Grand potential of free fermions on the bisected hexagonal lattice at T = 1

The infinite bisected hexagonal lattice has sites A to F in each cell (r₁,r₂). The bonds are A–B, A–C, A–E, A–E(0,−1), A–E(1,−1), A–F(0,−1), B–D(−1,0), B–E, B–E(0,−1), C–D, C–E, C–E(1,−1), D–E, D–E(1,0), D–E(1,−1), D–F, E–F, E–F(−1,0) and their translates, where a bare letter means cell 0. Spinless fermions hop with the one-particle matrix h, whose elements are −1 on every bond, at zero chemical potential. With Boltzmann's constant 1, bound W = −T ln 2 − Ω, where Ω is the grand potential per site.

Bounds are rounded outwards (lower ones down, upper ones up), and the gaps between them come from the printed numbers.

Over h's eigenvalues ε, Ω = ⟨ε⟩/2 − T⟨ln 2cosh(ε/2T)⟩. So W is the mean of g(x) = ln cosh((1/2)√x) over the spectrum of x = h². As a sum of T ln(1 + x/ν²) over Matsubara frequencies ν, g has derivatives of alternating sign. The absolute entries of h map the site weights (4, 3, 3, 4, 6, 3) to (27, 20, 20, 27, 42, 20), at most 7 times as much, so x ≤ 49.

Summing the squares in a row of hᵏ gives the diagonal of h²ᵏ.
At A and D, h²: 6×1² = 6; h⁴: 6² + 3×3² + 6×2² + 21×1² = 108; h⁶: 3×23² + 3×13² + 12² + 3×8² + 3×7² + 6×6² + 15×4² + 6×3² + 9×1² = 3096.
At B, C and F, h²: 4×1² = 4; h⁴: 4² + 8×2² + 16×1² = 64; h⁶: 2×19² + 2×13² + 3×8² + 8×6² + 10×4² + 6×3² + 4×2² + 14×1² = 1784.
At E, h²: 12×1² = 12; h⁴: 12² + 6×3² + 12×2² + 6×1² = 252; h⁶: 24² + 6×23² + 6×19² + 12×8² + 6×7² + 30×3² = 7248.

For k = 0, 1, …, the moments mₖ = ⟨xᵏ⟩ begin 1, 6, 110, 3132, 106342, 3926196, 152038940, 6070655352. The means of (49 − x)xᵏ begin 43, 184, 2258, 47126, 1284562, 40344664.

A Gauss, Radau or Lobatto rule replaces the spectrum by a few weighted nodes with the same moments up to order K, fixing none, one or both ends of x's range as nodes. The others are the roots of a polynomial that is orthogonal under the weight which vanishes at those ends. The rule integrates a Hermite interpolant of g, whose remainder has one sign, so rules with a node at 0 give lower bounds and the others upper bounds.
K = 1: Lobatto gives (43/49) g(0) + (6/49) g(49), so W ≥ 0.343.
   Gauss gives g(6), so W ≤ 0.615.
K = 2: Radau gives (37/55) g(0) + (18/55) g(55/3), so W ≥ 0.478.
   Radau gives 0.9615 g(184/43) + (74/1923) g(49) ≈ 0.4424 + 0.1080, so W ≤ 0.551.
K = 3: Lobatto gives 0.5716 g(0) + 0.40824 g(1129/92) + 0.020209 g(49) ≈ 0 + 0.4442 + 0.0567, so W ≥ 0.500.
   Gauss, from the roots of 37x² − 1236x + 3346, gives 0.88972 g(2.9714) + 0.1103 g(30.43) ≈ 0.2962 + 0.2282, so W ≤ 0.525.
K = 4: Radau, from the roots of 1673x² − 73383x + 472049, gives 0.4571 g(0) + 0.48087 g(7.8306) + 0.06201 g(36.03) ≈ 0 + 0.3679 + 0.1433, so W ≥ 0.5112.
   Radau, from the roots of 31619x² − 805473x + 1786310, gives 0.84184 g(2.4541) + 0.14687 g(23.020) + 0.011287 g(49) ≈ 0.23549 + 0.25174 + 0.03169, so W ≤ 0.5190.
K = 5: Lobatto, from the roots of 178631x² − 6497445x + 33984056, gives 0.4018 g(0) + 0.51037 g(6.3330) + 0.08093 g(30.04) + 0.006872 g(49) ≈ 0 + 0.32805 + 0.16602 + 0.01929, so W ≥ 0.5133.
   Gauss, from the roots of 71927x³ − 4051702x² + 50251331x − 81096130, gives 0.76385 g(1.8930) + 0.19580 g(15.166) + 0.040349 g(39.272) ≈ 0.1681 + 0.2495 + 0.0985, so W ≤ 0.5161.

Gaps are relative to the last row's midpoint, W ≈ 0.515, and some odd K are skipped.
K | W ≥ | W ≤ | gap/W
6 | 0.51446 | 0.51543 | 0.19%
7 | 0.51470 | 0.51506 | 0.070%
8 | 0.51482 | 0.51496 | 0.027%
10 | 0.514862 | 0.514881 | 0.0037%
12 | 0.5148694 | 0.5148721 | 0.00052%
14 | 0.51487046 | 0.51487084 | 7.4×10⁻⁵%
These rules and 20 exact moments took 0.4 s. The high-temperature series begins 3/4 − 55/96 + 87/80 − 903907/322560 ≈ −1.538, with growing terms from the second on. At K = 8, knowing only x ≤ 98 gives W ≤ 0.51501, and having no ceiling W ≤ 0.51506, which multiply the gap by 1.4 and 1.7.

Now reverse the hopping's sign on the bond C–E and its translates.
At A and D, h²: 6×1² = 6; h⁴: 6² + 3×3² + 4×2² + 21×1² = 100.
At B and F, h²: 4×1² = 4; h⁴: 4² + 7×2² + 16×1² = 60; h⁶: 19² + 17² + 13² + 11² + 8² + 5×6² + 12×4² + 4×3² + 6×2² + 16×1² = 1452.
At C, h²: 4×1² = 4; h⁴: 4² + 4×2² + 16×1² = 48; h⁶: 15² + 3×11² + 2×6² + 4×4² + 4×3² + 8×2² + 16×1² = 808.
At E, h²: 12×1² = 12; h⁴: 12² + 4×3² + 10×2² + 8×1² = 228.
The moments become 1, 6, 298/3, 2316, 63718, 1927876, …, first differing at m₂. With the same K for both models, it takes K = 5 to prove that this lowers Ω, by W ≥ 0.5169 against the old bound, W ≤ 0.5161.